One qubit and two modes with tilted and transverse coupling

With Pauli matrices X, Y, Z and untruncated oscillators a and b, in units of a's quantum,
H = Z + a†a + 2b†b + (0.6X + 0.3Z)(a + a†) + 0.8X(b + b†).
Bound the ground energy E from below, by sums of squares and by constraints on the ground state's moments.

Bounds are rounded outwards (lower ones down, upper ones up). Gaps and percentages come from the printed numbers, unless stated otherwise.

H is real. A Ritz state with up to 10 quanta gives E ≤ −1.42114044, which is S ≈ 0.421 below the uncoupled level at −1.000. Dropping the squares A†A with A = 0.6X + 0.3Z + a and 2A†A with A = 0.4X + b leaves −0.77 + Z, so E ≥ −1.7700, a gap of 0.83 S.

Any other squares A†A may be dropped too, if what remains acts on the qubit alone. Letting A combine a, a†, b, b† and qubit operators of the same symmetry gives −1.4718, closing 85% of that gap. Further terms in A, the best pair first, with the runners-up in brackets:
Za and Za†: −1.4502, 92% closed (in their place, the pair with Zb would reach about −1.4519 and that with Xa −1.4539).
iYa and iYa†: −1.4352, 96% closed (in their place, the pair with Xb would reach about −1.4400 and that with iYb −1.4421).
Xa and Xa†: −1.4304, 97% closed (in their place, the pair with iYb would reach about −1.4304 and that with Zb −1.4305).
Zb and Zb†: −1.4243, 99% closed (in their place, the pair with Xb would reach about −1.4300 and that with iYb −1.4304).

Pruned and rounded, such a certificate is H = R + Σ Qᵢⱼvᵢ†vⱼ, with Q positive semidefinite and given by its lower triangle:
v = (X, iY, Z, b, b†, iYa, iYa†, Za, Za†),
Q = [0.71; −0.5, 0.5; −0.064, −0.019, 0.11; 0.636, −0.139, 0.037, 1.943; 0.164, −0.139, −0.037, 0, 0.057; −0.241, 0.172, 0.081, −0.015, −0.08, 0.164; −0.059, 0.01, 0.033, −0.08, −0.015, 0.023, 0.017; −0.146, 0.371, −0.231, 0.054, −0.018, −0.019, −0.076, 0.763; −0.146, 0.115, 0.049, 0.018, −0.054, 0.076, 0.019, −0.023, 0.056].
Expanding reproduces H's terms with oscillators, for example:
Xa: 0.371 + 0.115 + 0.081 + 0.033 = 0.6
Za: 0.241 + 0.059 = 0.3
Xb: 0.636 + 0.164 = 0.8
a†a: 0.164 + 0.017 + 0.763 + 0.056 = 1
b†b: 1.943 + 0.057 = 2
a: 0.172 + 0.01 − 0.231 + 0.049 = 0
iYa: 0.146 − 0.146 = 0
iYb: 0.139 − 0.139 = 0
Zb: 0.037 − 0.037 = 0
a²: 0.023 − 0.023 = 0
What remains is R = −1.45, so E ≥ −1.45. This short version closes 92% of the first gap.

Allowing every A that is linear in the oscillators is the same as minimizing ⟨H⟩ over moments of degree 2 with all ⟨A†A⟩ ≥ 0, and gives −1.4239. An eigenstate also has ⟨[H, O]⟩ = 0, which that optimum violates. Of the most violated cases, these four gain most, with shares from unrounded bounds:
[H, Za] = −0.3 − 0.6iY − Za − 1.2i(Ya² + Ya†a) − 1.6i(Yab + Yb†a) has the mean 0.018. Imposed alone, it closes 4.1% of what is left.
[H, Zb] = −0.8iY − 2Zb − 1.2i(Yab + Ya†b) − 1.6i(Yb² + Yb†b) has the mean 0.013. Imposed alone, it closes 1.7% of what is left.
[H, iYa] = 0.3X − 0.6Z + 2Xa − iYa + 0.6(Xa² + Xa†a) − 1.2(Za² + Za†a) − 1.6(Zab + Zb†a) has the mean 0.021. Imposed alone, it closes 1.4% of what is left.
[H, iYb] = −0.8Z + 2Xb − 2iYb + 0.6(Xab + Xa†b) − 1.2(Zab + Za†b) − 1.6(Zb² + Zb†b) has the mean 0.013. Imposed alone, it closes under 1% of what is left.
A ground state has ⟨O†[H, O]⟩ ≥ 0 as well, since O cannot lower its energy. The cases that limit the fourth moments are
O = a²: ⟨1.2Xa†²a + 0.6Za†²a + 2a†²a²⟩ ≤ 0.
O = ab: ⟨0.8Xa†b†a + 0.6Xa†b†b + 0.3Za†b†b + 3a†b†ab⟩ ≤ 0.
O = b²: ⟨1.6Xb†²b + 4b†²b²⟩ ≤ 0.

In the table O runs over the products whose commutator fits the degree, and ⟨Oᵢ†[H, Oⱼ]⟩ is a positive matrix.
constraints | moments | lower bound | gap/S | time
degree 2: squares | 32 | −1.4239 | 0.0066 | 10 ms
and [H, O] | 32 | −1.4227 | 0.0037 | 10 ms
and O†[H, O] | 32 | −1.4227 | 0.0037 | 10 ms
degree 4: squares alone | 145 | −1.4239 | 0.0066 | 50 ms
and O†[H, O] for O = a², ab, b² | 145 | −1.421215 | 1.8e-4 | 40 ms
and [H, O] | 145 | −1.421173 | 7.7e-5 | 50 ms
and O†[H, O] | 145 | −1.42114046 | 4.8e-8 | 80 ms
Squares of degree 4 alone gain nothing, as their quartic terms cannot cancel. The solver's residuals are bounded with the ground state's ‖aᵏψ‖ ≤ 0.9ᵏ and ‖bᵏψ‖ ≤ 0.4ᵏ, which follow from taking those powers for O. Maximizing ⟨H⟩ under the last row's constraints gives E ≤ −1.4211401 with no trial state.

With ⟨H⟩ held below the Ritz bound, the sixth row encloses these moments of the equal mixture of ground states:
moment | first row's optimum (uncertified) | proved
⟨Z⟩ | −0.818 | [−0.8217, −0.8215]
⟨Xa⟩ | −0.332 | [−0.3255, −0.3254]
⟨Za⟩ | −0.339 | [−0.3420, −0.3418]
⟨Xb⟩ | −0.235 | [−0.2304, −0.2303]
⟨a²⟩ | 0.301 | [0.2978, 0.2979]
⟨a†a⟩ | 0.245 | [0.2428, 0.2430]
⟨b†b⟩ | 0.063 | [0.0608, 0.0610]